Ising triangular-lattice fragment of four spins with a mode that stretches two bonds

With Pauli matrices X, Y, Z, and no cut-off on the quanta, whose energy is the unit,
H = h + a†a + gV(a + a†), g = 0.8,
h = 0.5(X₁ + X₂ + X₃ + X₄) + Z₁Z₂ + Z₁Z₃ + Z₂Z₃ + Z₂Z₄ + Z₃Z₄,
V = Z₁Z₂ + Z₃Z₄.
Enclose the lowest energy E.

Bounds are rounded outwards (lower ones down, upper ones up). Gaps come from the printed numbers.

h has the lowest level −3.449. With |A|² = A†A, dropping |a + gV|² leaves h − 0.64V² ≥ −5.779, where
V² = 2 + 2Z₁Z₂Z₃Z₄.
The bound ignores the commutators
C = [h, V] = −i(Y₁Z₂ + Z₁Y₂ + Y₃Z₄ + Z₃Y₄),
D = [V, C] = −2(X₁ + X₂ + X₃ + X₄),
C†C = 4 + 2(X₁X₂ + X₃X₄) + 2(Y₁Z₂Y₃Z₄ + Y₁Z₂Z₃Y₄ + Z₁Y₂Y₃Z₄ + Z₁Y₂Z₃Y₄).

Eigenstates have ⟨[H, Va]⟩ = ⟨(C − V)a − gV²⟩ = 0. Adding cg times this and its adjoint turns the square into |a + g(1 − c)V − gcC|², and leaves h − g²[(1 + c²)V² − c(1 − c)D + c²C†C]. Its lowest level, a lower bound on E for any c, is at least −5.748 at c = 0.03, −5.736 at 0.05, −5.734 at 0.1, −5.771 at 0.15 and −5.847 at 0.2 (near the best of eleven values tried, 10 ms in all). For c = 0.1 the operator is
h − 0.6464V² + 0.0576D − 0.0064C†C = −1.3184 + 0.3848(X₁ + X₂ + X₃ + X₄) − 0.0128(X₁X₂ + X₃X₄) + Z₁Z₂ + Z₁Z₃ + Z₂Z₃ + Z₂Z₄ + Z₃Z₄ − 0.0128(Y₁Z₂Y₃Z₄ + Y₁Z₂Z₃Y₄ + Z₁Y₂Y₃Z₄ + Z₁Y₂Z₃Y₄) − 1.2928Z₁Z₂Z₃Z₄.

The adiabatic bound works with the coordinate q = (a + a†)/2 instead. The zero-point energy of an oscillator of frequency κ gives a†a ≥ (1 − κ²)q² − (1 − κ)/2, and what is left can be minimized at each q. The lowest level of h + 1.6qV is concave in q, so it lies above its chords, and its slope is at most 3.2 in size. At q = −2, −1.75, …, 2 it is at least −7.542, −6.76, −5.985, −5.219, −4.469, −3.755, −3.146, −2.976, −3.45, −4.124, −4.855, −5.611, −6.38, −7.157, −7.939, −8.725, −9.514. With κ = 0.1 the worst piece is −3.223 − 3.144q + 0.99q² − 0.45, at q ≈ 1.588, so E ≥ −6.170. A finer and wider grid gives −6.169 at κ = 0.1, and a coherent state at q = 1.5625 gives E ≤ −5.693.

Ritz gives −4.442 with 1 quantum, −4.993 with 2, −5.502 with 4 and −5.6951 with 8. From below, E ≥ x if every 16×16 pivot Fₙ = h + n − x − (n + 1)g²VFₙ₊₁⁻¹V is positive, where a completed square shows Fₙ ≥ n/2 for large n. With that and Ritz at 27 quanta, E is in [−5.7001098, −5.7001097] (60 ms). Relative to the shift from h's level (≈ 2.25) the gaps are 3.5% (square), 1.5% (commutator) and 21% (adiabatic).

uncertified means | h | V² | D | C†C
lowest level at c = 0 | −3.34 | 3.82 | 2.00 | 4.26
at c = 0.1 | −3.26 | 3.90 | 1.38 | 4.36
Ritz state, with ⟨a†a⟩ ≈ 2.5 | −3.23 | 3.92 | 1.20 | 4.58

As g varies, with the lower bounds on the left:
g | square | commutator (c) | adiabatic (κ) | E | coherent state
0.2 | −3.584 | −3.573 (0.15) | −3.811 (0.65) | [−3.562, −3.561] | −3.552
0.4 | −4.000 | −3.967 (0.15) | −4.323 (0.35) | [−3.938, −3.937] | −3.921
0.6 | −4.725 | −4.677 (0.1) | −5.089 (0.2) | [−4.644, −4.643] | −4.632
0.8 | −5.779 | −5.734 (0.1) | −6.169 (0.1) | [−5.701, −5.700] | −5.693
1.2 | −8.890 | −8.854 (0.05) | −9.322 (0.05) | [−8.834, −8.833] | −8.831
1.6 | −13.323 | −13.298 (0.03) | −13.784 (0) | [−13.285, −13.284] | −13.280